Temple's inequality for the quantum dimer model on an open ladder of five rungs

The bonds ⟨ij⟩ are 1–2, 1–3, 2–4, 3–4, 3–5, 4–6, 5–6, 5–7, 6–8, 7–8, 7–9, 8–10, 9–10. The states are the coverings of all sites by disjoint bonds. Each way of re-pairing two dimers has amplitude −t, and adds v to the energy of the covering that allows it. Enclose the lowest eigenvalue E₀ for
  (a) t = 1; v = 5
  (b) t = 1; v = −4
  (c) t = 3; v = 5

Bounds on energies and overlaps are rounded outwards (lower ones down, upper ones up). Percentages come from the rounded numbers as printed.

(a) No off-diagonal element is positive, so by Perron–Frobenius some ground state is nonnegative and has every symmetry. Up to the site permutations (1 9)(2 10)(3 7)(4 8) and (1 10)(2 9)(3 8)(4 7)(5 6), the amplitudes (with their weights) are ψ₁ on [1–2 3–4 5–6 7–8 9–10] (1), ψ₂ on [1–2 3–4 5–6 7–9 8–10] (2), ψ₃ on [1–2 3–4 5–7 6–8 9–10] (2), ψ₄ on [1–2 3–5 4–6 7–9 8–10] (2), ψ₅ on [1–3 2–4 5–6 7–9 8–10] (1). The weight w counts the configurations that share an amplitude. H is symmetric for the squared norm Σ wψ², and ⟨H⟩ = Σ wψ(Hψ)/Σ wψ². On the amplitudes, H acts as
  (Hψ)₁ = 20ψ₁ − 2ψ₂ − 2ψ₃
  (Hψ)₂ = −ψ₁ + 15ψ₂ − ψ₄ − ψ₅
  (Hψ)₃ = −ψ₁ + 10ψ₃ − ψ₄
  (Hψ)₄ = −ψ₂ − ψ₃ + 10ψ₄
  (Hψ)₅ = −2ψ₂ + 10ψ₅

Delete row and column 4. What is left maps (1, 1, 2, 4) to (14, 10, 19, 38), so none of its levels is below the smallest entry-by-entry ratio of the second vector to the first (Barta). By interlacing, the second level of these equations is at least β = 19/2. Then ⟨(H − E₀)(H − β)⟩ ≥ 0 gives E₀ ≥ ⟨H⟩ − σ²/(β − ⟨H⟩), for a state of variance σ² with ⟨H⟩ < β (Temple), while E₀ ≤ ⟨H⟩.

ψ = (1, 1, 4, 4, 2) has Hψ = (10, 8, 35, 35, 18), and
  ⟨ψ|ψ⟩ = 1 + 2 + 32 + 32 + 4 = 71
  ⟨ψ|Hψ⟩ = 10 + 16 + 280 + 280 + 36 = 622
  ⟨Hψ|Hψ⟩ = 100 + 128 + 2450 + 2450 + 324 = 5452
So ⟨H⟩ = 622/71 ≤ 8.7606 and σ² = 5452/71 − (622/71)² ≈ 0.0413. In terms of the three sums, Temple's bound is (β⟨ψ|Hψ⟩ − ⟨Hψ|Hψ⟩)/(β⟨ψ|ψ⟩ − ⟨ψ|Hψ⟩), so E₀ ≥ [(19/2)·622 − 5452]/[(19/2)·71 − 622] = 914/105 ≥ 8.7047.

ψ = (3, 4, 14, 14, 6) has Hψ = (24, 37, 123, 122, 52), and
  ⟨ψ|ψ⟩ = 9 + 32 + 392 + 392 + 36 = 861
  ⟨ψ|Hψ⟩ = 72 + 296 + 3444 + 3416 + 312 = 7540
  ⟨Hψ|Hψ⟩ = 576 + 2738 + 30258 + 29768 + 2704 = 66044
So ⟨H⟩ = 7540/861 ≤ 8.7573 and σ² = 66044/861 − (7540/861)² ≈ 0.0166. Then E₀ ≥ [(19/2)·7540 − 66044]/[(19/2)·861 − 7540] ≥ 8.7349. This state's squared overlap with the ground state is at least (β − ⟨H⟩)/(β − E₀) (Eckart), and so by the lower bound at least 0.970.

Hence 8.7349 ≤ E₀ ≤ 8.7573, a gap of 1.8% of the trial energy's depth below the best unsymmetrized configuration (at 10). Numerically (uncertified) E₀ ≈ 8.7553, so the lower bound has 91% of the slack.

(b) Now
  (Hψ)₁ = −16ψ₁ − 2ψ₂ − 2ψ₃
  (Hψ)₂ = −ψ₁ − 12ψ₂ − ψ₄ − ψ₅
  (Hψ)₃ = −ψ₁ − 8ψ₃ − ψ₄
  (Hψ)₄ = −ψ₂ − ψ₃ − 8ψ₄
  (Hψ)₅ = −2ψ₂ − 8ψ₅

Delete row and column 1. What is left maps (2, 1, 1, 1) to (−26, −9, −11, −12), so β = −13.

ψ = (4, 1, 0, 0, 0) has Hψ = (−66, −16, −4, −1, −2), and
  ⟨ψ|ψ⟩ = 16 + 2 = 18
  ⟨ψ|Hψ⟩ = −264 − 32 = −296
  ⟨Hψ|Hψ⟩ = 4356 + 512 + 32 + 2 + 4 = 4906
So ⟨H⟩ = −296/18 = −148/9 ≤ −16.4444 and σ² = 4906/18 − (296/18)² ≈ 2.1358. Then E₀ ≥ [−13·(−296) − 4906]/[−13·18 + 296] = −529/31 ≥ −17.0646.

ψ = (16, 4, 2, 1, 1) has Hψ = (−268, −66, −33, −14, −16), and
  ⟨ψ|ψ⟩ = 256 + 32 + 8 + 2 + 1 = 299
  ⟨ψ|Hψ⟩ = −4288 − 528 − 132 − 28 − 16 = −4992
  ⟨Hψ|Hψ⟩ = 71824 + 8712 + 2178 + 392 + 256 = 83362
So ⟨H⟩ = −4992/299 = −384/23 ≤ −16.6956 and σ² = 83362/299 − (4992/299)² ≈ 0.0579. Then E₀ ≥ [−13·(−4992) − 83362]/[−13·299 + 4992] ≥ −16.7114. This state's squared overlap with the ground state is at least 0.995.

Hence −16.7114 ≤ E₀ ≤ −16.6956, a gap of 2.3% of the trial energy's depth below the best unsymmetrized configuration (at −16). Numerically E₀ ≈ −16.7041, so the upper bound has 54% of the slack.

(c) Now
  (Hψ)₁ = 20ψ₁ − 6ψ₂ − 6ψ₃
  (Hψ)₂ = −3ψ₁ + 15ψ₂ − 3ψ₄ − 3ψ₅
  (Hψ)₃ = −3ψ₁ + 10ψ₃ − 3ψ₄
  (Hψ)₄ = −3ψ₂ − 3ψ₃ + 10ψ₄
  (Hψ)₅ = −6ψ₂ + 10ψ₅

Delete row and column 4. What is left maps (3, 3, 3, 5) to (24, 21, 21, 32), so β = 32/5.

ψ = (3, 3, 4, 4, 3) has Hψ = (18, 15, 19, 19, 12), and
  ⟨ψ|ψ⟩ = 9 + 18 + 32 + 32 + 9 = 100
  ⟨ψ|Hψ⟩ = 54 + 90 + 152 + 152 + 36 = 484
  ⟨Hψ|Hψ⟩ = 324 + 450 + 722 + 722 + 144 = 2362
So ⟨H⟩ = 484/100 = 4.84 and σ² = 2362/100 − (484/100)² = 0.1944. Then E₀ ≥ [(32/5)·484 − 2362]/[(32/5)·100 − 484] = 613/130 ≥ 4.7153.

ψ = (11, 12, 16, 16, 14) has Hψ = (52, 57, 79, 76, 68), and
  ⟨ψ|ψ⟩ = 121 + 288 + 512 + 512 + 196 = 1629
  ⟨ψ|Hψ⟩ = 572 + 1368 + 2528 + 2432 + 952 = 7852
  ⟨Hψ|Hψ⟩ = 2704 + 6498 + 12482 + 11552 + 4624 = 37860
So ⟨H⟩ = 7852/1629 ≤ 4.8202 and σ² = 37860/1629 − (7852/1629)² ≈ 0.0076. Then E₀ ≥ [(32/5)·7852 − 37860]/[(32/5)·1629 − 7852] ≥ 4.8153. This state's squared overlap with the ground state is at least 0.996.

Hence 4.8153 ≤ E₀ ≤ 4.8202, a gap of 0.095% of the trial energy's depth below the best unsymmetrized configuration (at 10). Numerically E₀ ≈ 4.81917, so the lower bound has 79% of the slack.